Temple and Schur bounds for Fe₄ as a sulfide-bridged cubane

Sites 1, 3, 4 are Fe³⁺ (s = 5/2); site 2 is Fe²⁺ (s = 2). H = Σ J Sᵢ·Sⱼ over 6 bonds (model values, cm⁻¹):
J = 230 on 3–4
J = 220 on 1–3
J = 200 on 1–4
J = 150 on 1–2, 2–3, 2–4
Bound E(S), the lowest energy of total spin S, and find the ground state's spin.

Bounds are rounded outwards (lower ones down, upper ones up), and the squared elements w and the terms of Schur's sum are rounded up. Errors and differences come from the printed numbers.

With S(…) summing spins, H is H₀ = 200 S₁·S₄ + 220 S(1,4)·S₃ + 150 S(1,3,4)·S₂ plus V = 10 S₃·S₄. If S(1,4) and S(1,3,4) have spins a and b, H₀ has Kambe's levels ε = −10 a(a+1) + 35 b(b+1) + 75 S(S+1) − 3162.5. Also 10 S₃·S₄ ≥ −10×(5/2)×(5/2 + 1) = −87.5.

By Weyl, a sector's nth level is at least its nth ε − 87.5; ρ is this bound for n = 2. Its first Kambe state has ⟨H⟩ = η ≥ E, where each bond of V adds J × projection factors × the dot product of the groups it joins. V's squared elements w to other states follow from 6j symbols, and only nonzero ones are listed. Temple gives E ≥ η − Σw/(ρ − η) if η < ρ. The Schur complement gives E ≥ L if L < ρ and Σ w/(ε − 87.5 − L) ≤ η − L.

S = 1/2, 10 multiplets: (a, b) = (4, 3/2) at ε = −3175, (5, 5/2) at −3100, (3, 3/2) at −3095, (2, 3/2) at −3035, …
  η = −3175 + 10×(1/2)×(−25/2) = −3237.5, and ρ = −3187.5.
  To (3, 3/2) at −3095: w = 10²×75/28 < 267.9
  Temple: E ≥ −3237.5 − 267.9/50 ≥ −3242.86.
  Schur: L = −3242.01 works, as 267.9/59.51 ≤ 4.502 ≤ 4.51.

S = 3/2, 17 multiplets: (a, b) = (3, 1/2) at ε = −2975, (4, 3/2) at −2950, (2, 1/2) at −2915, (5, 5/2) at −2875, …
  η = −2975 + 10×(1/2)×(−10) = −3025, and ρ = −3037.5.
  To (2, 1/2) at −2915: w = 10²×27/16 = 168.75
  Temple fails, as η ≥ ρ.
  Schur: L = −3037.51 works, as 168.75/35.01 ≤ 4.821 ≤ 12.51. Only L < ρ stops L from rising, although V doesn't couple the first state to the second.

Diagonalization certifies −3240.2015 ≤ E(1/2) ≤ −3240.2014. Errors from that upper end, relative to η − E ≈ −3237.5 + 3240.2014 = 2.7014, with Schur and Ritz keeping the lowest Kambe states exactly:
  Weyl: ≥ −3262.5 (825%)
  Temple: ≥ −3242.86 (98.4%)
  1 to 2 states: ≥ −3242.01 (67%), ≤ −3237.5 (100%)
  3 states: ≥ −3240.248 (1.7%), ≤ −3240.110 (3.4%)
  5 states: ≥ −3240.2023 (0.033%), ≤ −3240.1994 (0.074%)
Second-order perturbation theory, −3237.5 − 267.9/80 ≈ −3240.85, is too low by 24% of η − E.

For other spins Weyl gives E(5/2) ≥ −2687.5 from (3, 1/2), E(7/2) ≥ −2137.5 from (4, 3/2), E(9/2) ≥ −1387.5 from (5, 5/2), and no less for the rest. So S = 1/2 is lowest, by between −3037.51 + 3240.2014 = 202.6914 and −3025 + 3240.2015 = 215.2015 cm⁻¹.